A random-field ferromagnet on the Shastry–Sutherland lattice, repeating every 16 sites

The infinite Shastry–Sutherland lattice has sites (1,−2), (−2,−1), (2,1), (−1,2), repeated with periods (6,0) and (0,6), with metric R² = x² + y². Spins σ = ±1 have H = −Σ J σσ′ − Σ η σ, with bonds on the pairs at R² = 8 and those at 10. The couplings have periods (12,0) and (0,12). A cell's sites are a (1,−2), b (7,−2), c (−2,−1), d (4,−1), e (2,1), f (8,1), g (−1,2), h (5,2), i (1,4), j (7,4), k (−2,5), l (4,5), m (2,7), n (8,7), o (−1,8), p (5,8). Two letters name a bond, which may cross into the next cell. Unless listed, J = 1 and η = 0.

Sample 1: η = 1 on i; η = 2 on g, l; η = 3 on d, e, h, k; η = −4 on a; η = 4 on m, n; η = 5 on b.
Sample 2: η = −1 on g; η = 1 on m; η = −4 on e; η = −5 on o; η = 5 on l.
Sample 3: η = −1 on p; η = −3 on i, j, m, o; η = 3 on b, n; η = −4 on c, h; η = −5 on l.
Sample 4: η = −1 on k; η = 1 on f, i, j; η = −2 on c, d, l; η = 2 on m, n; η = 3 on g; η = 4 on h, o; η = −5 on p; η = 5 on b, e.

Bound each sample's ground-state energy per cell, E₀, over all configurations of the infinite lattice.

Per cell, E = −S + 2W, where S is the sum of the strengths |J| and |η|, and W is that sum over the broken (positive) terms. A path of bonds between opposite fields, written [a…b], must break a bond or an end's field. If such paths are weighted so that those through each term add to at most its strength, their total weight is at most W. Those tried here repeat no letter and have at most 6 terms.

Sample 1 has S = 74. Its shortest candidates have 3 terms ([ad], [ae], [am]), and the best weights give W ≥ 3. Breaking ad, ae, am in every cell would pay for these, but gives [aon] no break. Allowing up to 4 terms (17 candidates) gives 4.
The certificate puts weight 1 on [am], [ae], [ad], [acg]. So E₀ ≥ −74 + 2·4 = −66.
Setting σ = +1 on the whole cell breaks a (a single letter is a field), so W = 4 and E₀ = −66. The shortest paths proved 75% of W.

Sample 2 has S = 56. Its shortest candidate has 3 terms ([mo]), and the best weights give W ≥ 1. Breaking mo in every cell would pay for it, but gives [eim] no break. Allowing up to 4, 5 terms (9, 45 candidates) gives 4, 6.
The certificate puts weight 1 on [eil], [ehl], [lmo], [mao], [gfjl], [lpno]. So E₀ ≥ −56 + 2·6 = −44.
Setting σ = −1 on the whole cell breaks l, m, so W = 6 and E₀ = −44. The shortest paths proved 17% of W.

Sample 3 has S = 72. Its shortest candidates have 3 terms ([bc], [bp], [jn], [no], [np]), and the best weights give W ≥ 4. Breaking bc, jn, no, p in every cell would pay for these, but gives [bpm] no break. Allowing up to 4 terms (27 candidates) gives 6.
The certificate puts weight 1 on [bp], [bc], [jn], [no], [bdh], [ikn]. So E₀ ≥ −72 + 2·6 = −60.
Setting σ = −1 on the whole cell breaks b, n, so W = 6 and E₀ = −60. The shortest paths proved 67% of W.

Sample 4 has S = 80. Its shortest candidates have 3 terms ([bc], [bd], [bp], [cf], [cg], [co], [de], [dh], [gk], [hl], [ik], [il], [jk], [jl], [kn], [ko], [lm], [mp], [np]), and the best weights give W ≥ 10. Breaking bp, mp, np, c, d, k, l in every cell would pay for these, but gives [bdp] no break. Allowing up to 4 terms (89 candidates) gives 12.
The certificate puts weight 1 on [bp], [bd], [co], [cg], [de], [il], [jl], [ko], [mp], [np], [hlp], [hdp]. So E₀ ≥ −80 + 2·12 = −56.
Setting σ = +1 on the whole cell breaks c, d, k, l, p, so W = 12 and E₀ = −56. The shortest paths proved 83% of W.

All this took 1 s.